A trapped particle with a non-parabolic dispersion

(a) A particle on the line has the energy K + x², with ħ = 1 and K = 4|p|³ − p²/4, where p is its momentum. Enclose its lowest level among odd states, written E₀.
(b) As in (a), with K = 4|p|³ − p²/2.
(c) As in (a), with K = 4|p|³ − 4p².

Bounds are rounded outwards (lower ones down, upper ones up). Gaps and percentages come from the rounded numbers as printed.

(a) In momentum space the trap acts as the kinetic energy and K as the potential. Renaming p as x gives H = −d²/dx² + V. Here V = 4|x|³ − x²/4. Writing ψ = xf(|x|) makes f a radial function in 3 dimensions, with ∇²f = f″ + 2f′/x and weight x². Below, x stands for |x|.

For real W(x), integrating ‖f′ + Wf‖² by parts gives H = A†A + U, with A = d/dx + W and U = V + div W − W², where div W = W′ + 2W/x (it is enough to treat f that vanish near x = 0). As A†A ≥ 0, E₀ ≥ inf U, and a number lies under U if the difference can be written with no negative term.

With W = ax, U = 4x³ − (a² + 1/4)x² + 3a, and inf U is largest near a = 2.18. For W = 9x/4,
  div W = 27/4 and W² = 81x²/16
  U = 4x³ − 85x²/16 + 27/4
  U − 16/3 = 4x³ − 85x²/16 + 17/12 = 4x(x − 7/8)² + (27/16)(x − 49/54)² + 47/1728 ≥ 0
so E₀ ≥ 16/3 > 5.333.

With W = kx + b + a/x, U = 4x³ − (k² + 1/4)x² − 2bkx − 2ak − b² + 3k + (2b − 2ab)/x + (a − a²)/x², and inf U is largest near a = 0.104, b = −0.448 and k = 2.62. For W = 8x/3 − 1/2 + 1/(8x),
  div W = 8 − 1/x + 1/(8x²) and W² = 64x²/9 − 8x/3 + 11/12 − 1/(8x) + 1/(64x²)
  U = 4x³ − 265x²/36 + 8x/3 + 85/12 − 7/(8x) + 7/(64x²)
  x²(U − 89/16) = 4x⁵ − 265x⁴/36 + 8x³/3 + 73x²/48 − 7x/8 + 7/64 = (x − 1/4)²[(x − 7/8)²(4x + 23/36) + (x − 53/48)² + 1/64] + x/288 + 5/3072 ≥ 0
so E₀ ≥ 89/16 > 5.562.

Upper bound. The mean energy of any trial state is at least E₀. The state f = e^(−a²x²/2) has ⟨xⁿ⁺²⟩/⟨xⁿ⟩ = (n + 3)/(2a²) and ⟨x⟩ = 2/(√π·a), and kinetic energy 3a²/2. So ⟨H⟩ = 3a²/2 + 16/(√π·a³) − 3/(8a²), which has a minimum near a = 1.54, and a = 25/16 gives E₀ ≤ 1875/512 + 65536/(15625√π) − 96/625 < 5.875.

So 5.562 ≤ E₀ ≤ 5.875, a gap of 5.4% of the height above the bottom of the well (5.85). Numerically (uncertified) E₀ ≈ 5.8495. On the same scale the lower bounds 5.333 and 5.562 miss it by 8.8% and 4.9%, and the upper by 0.44%.

(b) Here V = 4|x|³ − x²/2.

With W = ax, U = 4x³ − (a² + 1/2)x² + 3a, and inf U is largest near a = 2.13. For W = 2x,
  div W = 6 and W² = 4x²
  U = 4x³ − 9x²/2 + 6
  U − 165/32 = 4x³ − 9x²/2 + 27/32 = (x − 3/4)²(4x + 3/2) ≥ 0
so E₀ ≥ 165/32 > 5.156.

With W = kx + b + a/x, U = 4x³ − (k² + 1/2)x² − 2bkx − 2ak − b² + 3k + (2b − 2ab)/x + (a − a²)/x², and inf U is largest near a = 0.109, b = −0.466 and k = 2.59. For W = 13x/5 − 1/2 + 1/(8x),
  div W = 39/5 − 1/x + 1/(8x²) and W² = 169x²/25 − 13x/5 + 9/10 − 1/(8x) + 1/(64x²)
  U = 4x³ − 363x²/50 + 13x/5 + 69/10 − 7/(8x) + 7/(64x²)
  x²(U − 27/5) = 4x⁵ − 363x⁴/50 + 13x³/5 + 3x²/2 − 7x/8 + 7/64 = (x − 1/4)²[(x − 7/8)²(4x + 761/1600) + (2023/1600)(x − 135/136)²] + (63/800)(x − 1/3)² ≥ 0
so E₀ ≥ 27/5 = 5.4.

Upper bound. The state f = e^(−a²x²/2) has ⟨xⁿ⁺²⟩/⟨xⁿ⟩ = (n + 3)/(2a²) and ⟨x⟩ = 2/(√π·a), and kinetic energy 3a²/2. So ⟨H⟩ = 3a²/2 + 16/(√π·a³) − 3/(4a²), which has a minimum near a = 1.53, and a = 3/2 gives E₀ ≤ 27/8 + 128/(27√π) − 1/3 < 5.717.

So 5.400 ≤ E₀ ≤ 5.717, a gap of 5.6% of the height above the bottom of the well (5.69). Numerically (uncertified) E₀ ≈ 5.6884. On the same scale the lower bounds 5.156 and 5.400 miss it by 9.4% and 5.1%, and the upper by 0.50%.

(c) Here V = 4|x|³ − 4x².

With W = ax, U = 4x³ − (a² + 4)x² + 3a, and inf U is largest near a = 1.45. For W = 3x/2,
  div W = 9/2 and W² = 9x²/4
  U = 4x³ − 25x²/4 + 9/2
  U − 11/5 = 4x³ − 25x²/4 + 23/10 = 4x(x − 1)² + (7/4)(x − 8/7)² + 1/70 ≥ 0
so E₀ ≥ 11/5 = 2.2.

With W = kx + b + a/x, U = 4x³ − (k² + 4)x² − 2bkx − 2ak − b² + 3k + (2b − 2ab)/x + (a − a²)/x², and inf U is largest near a = 0.251, b = −0.914 and k = 2.18. For W = 9x/4 − 15/16 + 1/(4x),
  div W = 27/4 − 15/(8x) + 1/(4x²) and W² = 81x²/16 − 135x/32 + 513/256 − 15/(32x) + 1/(16x²)
  U = 4x³ − 145x²/16 + 135x/32 + 1215/256 − 45/(32x) + 3/(16x²)
  x²(U − 31/12) = 4x⁵ − 145x⁴/16 + 135x³/32 + 1661x²/768 − 45x/32 + 3/16 = (x − 1/4)²[(x − 7/6)²(4x + 85/48) + (1/2)(x − 7/8)² + 53/6912] + (17/768)(x − 3/4)² ≥ 0
so E₀ ≥ 31/12 > 2.58.

Upper bound. The state f = e^(−a²x²/2) has ⟨xⁿ⁺²⟩/⟨xⁿ⟩ = (n + 3)/(2a²) and ⟨x⟩ = 2/(√π·a), and kinetic energy 3a²/2. So ⟨H⟩ = 3a²/2 + 16/(√π·a³) − 6/a², which has a minimum near a = 1.31, and a = 4/3 gives E₀ ≤ 8/3 + 27/(4√π) − 27/8 = 27/(4√π) − 17/24 < 3.10.

So 2.58 ≤ E₀ ≤ 3.10, a gap of 14% of the height above the bottom of the well (3.61). Numerically (uncertified) E₀ ≈ 3.022. On the same scale the lower bounds 2.20 and 2.58 miss it by 23% and 12%, and the upper by 2.2%.